Bounds on the magnetization curve of the spin-1 Heisenberg antiferromagnet on a bond-depleted body-centred cubic lattice, J = (1, 1/3, 2/3)

Spins 1 sit on an infinite body-centred cubic lattice with 1/4 of its bonds removed. Its 3D cell has four sites (A, B1, B2, C), and B2(1,0,0) is B2 shifted by (1,0,0) cells. Each cell's twelve bonds form three symmetry classes:
class 1, J₁ = 1: B1–B2, B1–B2(1,0,0), B1–B2(0,−1,0), B1–B2(1,−1,0) (making sheets)
class 2, J₂ = 1/3: A–C, A–C(−1,0,0), A–C(0,−1,0), A–C(−1,−1,0) (making sheets)
class 3, J₃ = 2/3: A–B1(0,0,−1), A–B1(−1,0,−1), A–B2, A–B2(−1,0,0) (making one-dimensional strands)
H = Σ J Sᵢ·Sⱼ − h Σ Sᶻᵢ counts each bond once, with ħ = 1. Bound the ground-state energy per site e at every h ≥ 0, and the field h* at which all spins become polarized.

Decimal bounds and ranges are rounded outwards (lower ends down, upper ends up). Gaps come from the rounded bounds.

Let c₁, c₂, c₃ be the mean of ⟨S·S⟩ over each class, and m that of ⟨Sᶻ⟩, which by site letter is m = (1/4)m(A) + (1/2)m(B) + (1/4)m(C). Then e = c₁ + (1/3)c₂ + (2/3)c₃ − hm. A piece with total spin T has Tᶻ ≤ T, so any rising line under its levels, plotted against T, is an operator inequality in Tᶻ. Averaged over the piece's symmetry copies, it holds for these means in any state. S₁, S₂, … are a piece's spins as listed, and a sum of spins shares its letter with its quantum number.

The bond B1–B2 has levels −2, −1, 1 at T = 0, 1, 2, so c₁ ≥ max[−2, 2m(B) − 2, 4m(B) − 3].
The bond A–C likewise gives c₂ ≥ max[−2, m(A) + m(C) − 2, 2m(A) + 2m(C) − 3].
The bond A–B1(0,0,−1) likewise gives c₃ ≥ max[−2, m(A) + m(B) − 2, 2m(A) + 2m(B) − 3].
(a) On the square {A, B1(−1,0,0), B2, B2(−1,0,0)} (opposite corners first), K = S₁+S₂, L = S₃+S₄ and T = K+L give K·L = (1/2)T(T+1) − (1/2)L(L+1) − (1/2)K(K+1). Its lowest level for each T is −6, −5, −3, 0, 4 at T = 0, 1, 2, 3, 4, and Tᶻ averages to m(A) + 3m(B). So
  2c₁ + 2c₃ ≥ max[−6, m(A) + 3m(B) − 6, 2m(A) + 6m(B) − 7, 3m(A) + 9m(B) − 9, 4m(A) + 12m(B) − 12].
(b) On the six-arm star {B1, B2, A(0,0,1), B2(1,0,0), B2(0,−1,0), A(1,0,1), B2(1,−1,0)}, K = S₂+…+S₇ and T = S₁+K give S₁·K = (1/2)T(T+1) − (1/2)K(K+1) − 1. Its lowest level for each T is −2, −3, −4, −5, −6, −7, −1, 6 at T = 0, 1, 2, 3, 4, 5, 6, 7, and Tᶻ averages to 2m(A) + 5m(B). So
  4c₁ + 2c₃ ≥ max[−7, 12m(A) + 30m(B) − 37, 14m(A) + 35m(B) − 43].
(c) On the complete bipartite graph of 2 + 3 sites {A, A(1,0,0), B2, C, C(0,−1,0)}, K = S₁+S₂, L = S₃+S₄+S₅ and T = K+L give K·L = (1/2)T(T+1) − (1/2)L(L+1) − (1/2)K(K+1). Its lowest level for each T is −6, −8, −6, −3, 1, 6 at T = 0, 1, 2, 3, 4, 5, and Tᶻ averages to 2m(A) + m(B) + 2m(C). So
  4c₂ + 2c₃ ≥ max[−8, 4m(A) + 2m(B) + 4m(C) − 10, 6m(A) + 3m(B) + 6m(C) − 12, 8m(A) + 4m(B) + 8m(C) − 15, 10m(A) + 5m(B) + 10m(C) − 19].
(d) The square {B1, B1(1,0,0), B2(1,0,0), B2(1,−1,0)} (opposite corners first) has the levels of (a), and Tᶻ averages to 4m(B). So
  4c₁ ≥ max[−6, 4m(B) − 6, 8m(B) − 7, 12m(B) − 9, 16m(B) − 12].

Minimizing e under these, with c₁ ≤ 1, c₂ ≤ 1, c₃ ≤ 1, |m(A)| ≤ 1, |m(B)| ≤ 1 and |m(C)| ≤ 1, gives a broken line:
h | optimal c₁, c₂, c₃ | optimal m(A), m(B), m(C) | e ≥
0 to 26/15 | −43/52, −14/13, −24/13 | −19/26, 6/13, 1 | −29/12 − (31/104)h
26/15 to 13/5 | −51/52, −19/26, −20/13 | −5/26, 5/13, 1 | −9/4 − (41/104)h
13/5 to 3 | −1, −21/32, −3/2 | −1/8, 3/8, 1 | −71/32 − (13/32)h
3 to 4 | −43/36, −7/36, −10/9 | 13/36, 5/18, 1 | −2 − (23/48)h
4 to 16/3 | −5/4, 0, −1 | 1/2, 1/4, 1 | −23/12 − (1/2)h
16/3 to 64/9 | −1, 3/4, −1/2 | 7/8, 3/8, 1 | −13/12 − (21/32)h
64/9 to 26/3 | −3/4, 1, 0 | 1, 1/2, 1 | −5/12 − (3/4)h
26/3 to 32/3 | 0, 1, 1/2 | 1, 3/4, 1 | 2/3 − (7/8)h
above 32/3 | 1, 1, 1 | 1, 1, 1 | 2 − h
As e is concave in h, and its slope is at least −1, only the corners need proof, each by a positive combination of the inequalities. For example:
  h = 0: e = (1/2)(2c₁ + c₃) + (1/6)(2c₂ + c₃) ≥ −7/4 − 2/3 = −29/12
  h = 4: e = (1/3)(−m(C)) + (1/3)(c₁ + c₃ − m(A) − 3m(B)) + (1/6)(2c₁ + c₃) + (1/6)(2c₂ + c₃ − 4m(A) − 2m(B) − 4m(C)) + (1/3)(c₁ − 2m(B)) ≥ −1/3 − 7/6 − 7/12 − 5/4 − 7/12 = −47/12
  h = 32/3: e = (2/3)(−m(A)) + 2(−m(C)) + (c₁ − 4m(B)) + (1/3)(c₂ − 2m(A) − 2m(C)) + (2/3)(c₃ − 2m(A) − 2m(B)) ≥ −2/3 − 2 − 3 − 1 − 2 = −26/3

Trial states give upper bounds. In the cone state the spins have azimuth 0° at A, 0° at B1, 180° at B2, 180° at C, advancing by 0°, 0° and 180° per cell along the axes, and one polar angle θ. So e ≤ −2 sin²θ + 2 cos²θ − h cos θ, which is least at cos θ = (1/8)h, up to 1.
State 1 has all spins up: c₁ = 1, c₂ = 1, c₃ = 1 and m = 1, so e ≤ 2 − h.

The pieces are added one at a time below. Gaps are relative to 2.000, the size of the trial energy at h = 0. The last column is what the inequalities allow once e is at most the trial energy, before that is rounded.
h | e ≥ from bonds | with (a) | with (b) | with (c) | with (d) | e ≤ | gap | m over its saturated value
0 | −4.000 | −3.334 | −2.750 | −2.417 | −2.417 | −2.000 (cone) | 21% | ≤ 0.48
2 | −4.167 | −3.500 | −3.273 | −3.084 | −3.039 | −2.250 (cone) | 39% | ≤ 0.69
4 | −4.667 | −4.112 | −4.067 | −4.000 | −3.917 | −3.000 (cone) | 46% | 0.14 to 0.84
6 | −5.417 | −5.112 | −5.112 | −5.112 | −5.021 | −4.250 (cone) | 39% | 0.30 to 0.95
8 | −6.667 | −6.500 | −6.500 | −6.500 | −6.417 | −6.000 (state 1) | 21% | 0.53 to 1.00
10 | −8.167 | −8.112 | −8.112 | −8.112 | −8.084 | −8.000 (state 1) | 4.2% | 0.81 to 1.00

Above h = 32/3 the lower bound equals the polarized state's energy, so h* ≤ 32/3. The cone is lower than that state up to h = 8. Small tilts εu, with u = −1, −2, 2, 0 on A, B1, B2, C and reversed with each step along the third axis, do better. As Σ(uᵢ − uⱼ)² is 64, 4 and 36 by class, they change a cell's energy by ε²/2 times hΣSᵢuᵢ² − ΣJSᵢSⱼ(uᵢ − uⱼ)² = 9h − 268/3, which is negative for h < 268/27. So 9.925 ≤ h* ≤ 10.667.